Temple and Lehmann bounds for a potential that changes its power in the s wave

In the continuum in three dimensions, H = −∇² + V(r) (ħ = 1, mass ½), with V(r) = 30r√(1 + r). Bound the lowest level E with ℓ = 0, using N-term polynomials in r times r e^(−3r) or in r² times r e^(−3r²) as reduced radial functions. Errors are relative to the kinetic energy.

Bounds are rounded outwards (lower ones down, upper ones up), and Temple's parameter ρ is rounded down. Errors and the gap come from the printed numbers.

Temple's bound, E ≥ ⟨H⟩ − σ²/(ρ − ⟨H⟩) with σ² = ⟨H²⟩ − ⟨H⟩², follows from (H − E)(H − ρ) ≥ 0. It needs a ρ above ⟨H⟩ and no higher than the rest of this sector's spectrum. Interval arithmetic shows V ≥ 97.348 − 0.0216/sinh²(0.75r) − 92.019375 sech²(0.75r). That Pöschl–Teller potential, a constant plus α²s(s − 1)/sinh²(αr) − α²b(b + 1) sech²(αr) with α = 0.75, s = 0.96 and b = 12.3, adds −α²(b − s − 2n)² to that constant for n nodes. It therefore has its second level at 97.348 − (0.75·9.34)² ≈ 48.28, so take ρ = 48. For reference, node counting gives 26.052330 < E < 26.052331, with a kinetic energy near 9.62. The tables give the N-term Ritz upper bound, that state's variance and Temple bound, and Lehmann's lower bound. Brackets give errors from the middle of the node count's interval.

For u = r e^(−3r), Hu/u = 6/r − 9 + 30r√(1 + r). ⟨1/r⟩ = 3 and ⟨r√(1 + r)⟩ ≈ 0.642456, so ⟨H⟩ ≈ 28.2737. The square is 36/r² − 108/r + 81 + r²(900 + 900r) + 360√(1 + r) − 540r√(1 + r), so ⟨H²⟩ ≈ 648.00 − 324.00 + 81.00 + 550.00 + 439.01 − 346.93 ≈ 1047.08 and σ² ≈ 247.68. Temple subtracts 247.68/19.726 ≈ 12.56.
With u normalized and ru added, the matrices of 1, H and H² are S ≈ [[1, 0.5], [0.5, 0.333333]], H ≈ [[28.2737, 14.9736], [14.9736, 12.7263]] and G ≈ [[1047.08, 463.734], [463.734, 603.863]]. From the unrounded entries, Ritz's equation is λ² − 86.1279λ + 1627.35 ≈ 0. Lehmann's bound, the best Temple bound in the span, is the root below ρ of det(G − ρH − λ(H − ρS)), here λ² − 204.172λ + 3719.30 ≈ 0.
N | Ritz | its σ² | its Temple bound | Lehmann
1 | 28.28 (23%) | 248 | 15.7 (108%) | 15.7 (108%)
2 | 28.00 (20%) | 339 | 11.0 (156%) | 20.21 (61%)
3 | 26.89 (8.7%) | 86.9 | 22.77 (34%) | 25.35 (7.3%)
4 | 26.19 (1.4%) | 16.6 | 25.42 (6.6%) | 25.82 (2.4%)
6 | 26.102 (0.52%) | 19.9 | 25.19 (9.0%) | 25.94 (1.2%)
8 | 26.0558 (0.036%) | 0.726 | 26.022 (0.32%) | 26.040 (0.13%)
At N = 8 (0.8 s), the Ritz state's innermost 1% of probability carries 14% of σ², and its outermost 1% carries 73%.

For u = r e^(−3r²), Hu/u = 18 − 36r² + 30r√(1 + r). ⟨r²⟩ = 1/4 = 0.25 and ⟨r√(1 + r)⟩ ≈ 0.5710108, so ⟨H⟩ ≈ 26.13032. The square is 324 − 1296r² + 1296r⁴ + r²(900 + 900r) + 1080r√(1 + r) − 2160r³√(1 + r), so ⟨H²⟩ ≈ 324.0000 − 324.0000 + 135.0000 + 363.1977 + 616.6917 − 428.9370 ≈ 685.952 and σ² ≈ 3.158. Temple subtracts 3.158/21.87 ≈ 0.1444.
Adding r²u gives S ≈ [[1, 0.25], [0.25, 0.104167]], H ≈ [[26.1303, 6.70746], [6.70746, 3.76552]] and G ≈ [[685.952, 184.647], [184.647, 150.088]]. From the unrounded entries, Ritz's equation is λ² − 75.208686λ + 1281.6995 ≈ 0. Lehmann's is λ² − 80.36485λ + 1413.134 ≈ 0.
N | Ritz | its σ² | its Temple bound | Lehmann
1 | 26.1304 (0.81%) | 3.16 | 25.985 (0.70%) | 25.985 (0.70%)
2 | 26.0984 (0.48%) | 2.43 | 25.987 (0.68%) | 25.987 (0.68%)
3 | 26.0602 (0.082%) | 0.684 | 26.029 (0.24%) | 26.033 (0.20%)
4 | 26.0554 (0.032%) | 0.348 | 26.039 (0.14%) | 26.040 (0.13%)
6 | 26.05295 (0.0064%) | 0.1106 | 26.0479 (0.046%) | 26.0479 (0.046%)
8 | 26.05254 (0.0022%) | 0.0496 | 26.0502 (0.022%) | 26.0502 (0.022%)
At N = 8 (0.8 s), the Ritz state's innermost 1% of probability carries 37% of σ², and its outermost 1% carries 10%. The node count's ρ = 48.9 would take Lehmann's bound to 26.0506 (0.018%).

With ρ = 48, the tables give at best 26.0502 ≤ E ≤ 26.05254, a gap of 0.024%.